First hole band in a continuum model of twisted bilayer WS₂ at 3.7°

Take a moiré period of 4.9 nm and a mass of 0.4 mₑ, rounded so that a wave p = (h, j), in reciprocal vectors 60° apart, costs 209|p|² = 209(h² + hj + j²) meV. Summing over g = (1, 0), (−1, 1), (0, −1), and with illustrative couplings, one valley's holes see −42 Σ cos(g·r + 128°) in layer 1 and −42 Σ cos(g·r − 128°) in layer 2. Tunnelling out of layer 2 multiplies by −9 Σ exp(iq·r), over q = (−1/3, −1/3), (2/3, −1/3), (−1/3, 2/3). Bloch vector k has p = k + G + K in layer 1 and k + G − K in layer 2, with K = (1/3, 1/3). G is any reciprocal vector. With bands E₁(k) ≤ E₂(k) ≤ …, bound the first one's width W and the gap Δ = min E₂ − max E₁, and test whether the band is topological.

Bounds not marked as approximate are rounded outwards (lower ones down, upper ones up), scaled squared distances up and margins down. Percentages and bounds on W and Δ come from the printed numbers.

The potential is at least −124.8 and the tunnelling at most 27 in norm, so H ≥ 209|p|² − 151.8. Using that on the waves beyond a cutoff, in the Schur complement, gives a lower matrix to set against Ritz's. At Γ and ±K, combine each wave with its turns by 120°, which takes (1, 0) to (−1, 1), and by 240°, weighted by 1, ωᵐ and ω²ᵐ, with ω = exp(2πi/3). H conserves this rotation index m, and the waves with |p|² ≤ 1/3 give these small matrices:

k | m | layer: diagonal entry | size of coupling | lowest level ≤ | with more waves
Γ | 0 | 1: 209/3 − 42 cos 128° ≈ 95.52; 2: 209/3 − 42 cos 128° ≈ 95.52 | 18 | 77.6 | [73.6, 73.7]
Γ | 1 | 1: 209/3 − 42 cos 248° ≈ 85.4001; 2: 209/3 − 42 cos 248° ≈ 85.4001 | 9 | 76.5 | [70.9, 71.0]
Γ | 2 | 1: 209/3 − 42 cos 8° ≈ 28.08; 2: 209/3 − 42 cos 8° ≈ 28.08 | 9 | 19.1 | [12.5, 12.6]
K | 0 | 1: 209/3 − 42 cos 128° ≈ 95.52; 2: 0 | 9√3 | −2.4 | [−16.3, −16.2]
K | 1 | 1: 209/3 − 42 cos 8° ≈ 28.08 | – | 28.1 | [18.1, 18.2]
K | 2 | 1: 209/3 − 42 cos 248° ≈ 85.4001 | – | 85.5 | [80.1, 80.2]

Inversion with the layers swapped gives −K the levels of K, with the same m. In the whole zone |k| ≤ 1/√3, and one lower matrix serves for all levels below 26 if the omitted waves lie higher:

waves | omitted waves at least | upper − lower for E₁ and E₂ at the corners
24 | 209(√(13/3) − 1/√3)² − 151.8 ≈ 321 | up to about 1.3
42 | 209(√(19/3) − 1/√3)² − 151.8 ≈ 634 | up to about 0.029
72 | 209(√(31/3) − 1/√3)² − 151.8 ≈ 1302 | up to about 7.8×10⁻⁵

The symmetry k → −k, the rotations and a mirror with complex conjugation leave 1/12 of the zone, a triangle with corners Γ = (0, 0), M = (1/2, 0) and K = (1/3, 1/3). Cut it into cells, and let μ ≤ E₁ be the lower matrix's least eigenvalue. For any point c, μ − 209|k − c|² is concave in k, so its least value at the corners bounds the whole cell. With rounded entries, four triangles give E₁ ≥ −17.1:

corners | μ there | c | 209 × squared distance to c | least difference
Γ, M, (1/6, 1/6) | 12.5, −6.3, −3.2 | (0.34, 0) | 24.2, 5.4, 6.1 | −11.7
(1/6, 1/6), (1/3, 1/12), K | −3.2, −6.6, −16.3 | (0.32, 0.31) | 13.9, 10.2, 0.3 | −17.1
(1/3, 1/12), (5/12, 1/6), K | −6.6, −12.9, −16.3 | (0.33, 0.3) | 9.7, 2.9, 0.3 | −16.6
(1/3, 1/12), M, (5/12, 1/6) | −6.6, −6.3, −12.9 | (5/12, 1/6) | 4.4, 4.4, 0 | −12.9

From above, freeze each cell's lowest state at its centre. Its energy is convex in k, so the corners prove E₁ ≤ 18.9:

corners | frozen state's energy there
Γ, (1/4, 0), (1/12, 1/12) | 18.9, 6.7, 9.0
(1/12, 1/12), (1/4, 0), (1/6, 1/6) | 10.0, 4.4, −1.2
(1/6, 1/6), M, K | −1.3, −1.6, −14.7
(1/4, 0), M, (1/6, 1/6) | 4.7, −3.0, −0.6

E₂ is bounded from below like E₁, after adding to the lower matrix a large multiple of the projector on the centre's lowest state, which has rank one. Conversely, E₁ ≤ −16.2735 at K, E₁ ≥ 12.5023 at Γ and E₂ ≤ 2.3760 at M, so Δ ≤ −10.1263 and W ≥ 28.7758. The slack is the distance to that, as a share of it. Now bisect the worst cell repeatedly, each half keeping its parent's bound if that is better. Here the corner values and distances aren't rounded.

triangles, at most | min E₁ ≥ | max E₁ ≤ | min E₂ ≥ | W ≤ | slack | time
4 | −16.6 | 18.9 | −0.4 | 35.5 | 23% | 0.4 s
16 | −16.2760 | 12.5041 | 2.3016 | 28.7801 | 0.015% | 1.6 s
64 | −16.2760 | 12.5041 | 2.3759 | 28.7801 | 0.015% | 2.9 s

So 28.7758 ≤ W ≤ 28.7801 and −10.1282 ≤ Δ ≤ −10.1263 meV. The bands overlap in energy, so these bounds don't show that band 1 is separate, or decide its Chern number.

As the tunnelling varies from its 9 meV, these are the lowest state's m and the least margin by which it lies below the next:

tunnelling | Γ | K | −K
2 | 2, by 2.6 | 0, by 33 | 0, by 33
5 | 2, by 6.5 | 0, by 33 | 0, by 33
12 | 2, by 15 | 0, by 35 | 0, by 35
30 | 2, by 38 | 0, by 43 | 0, by 43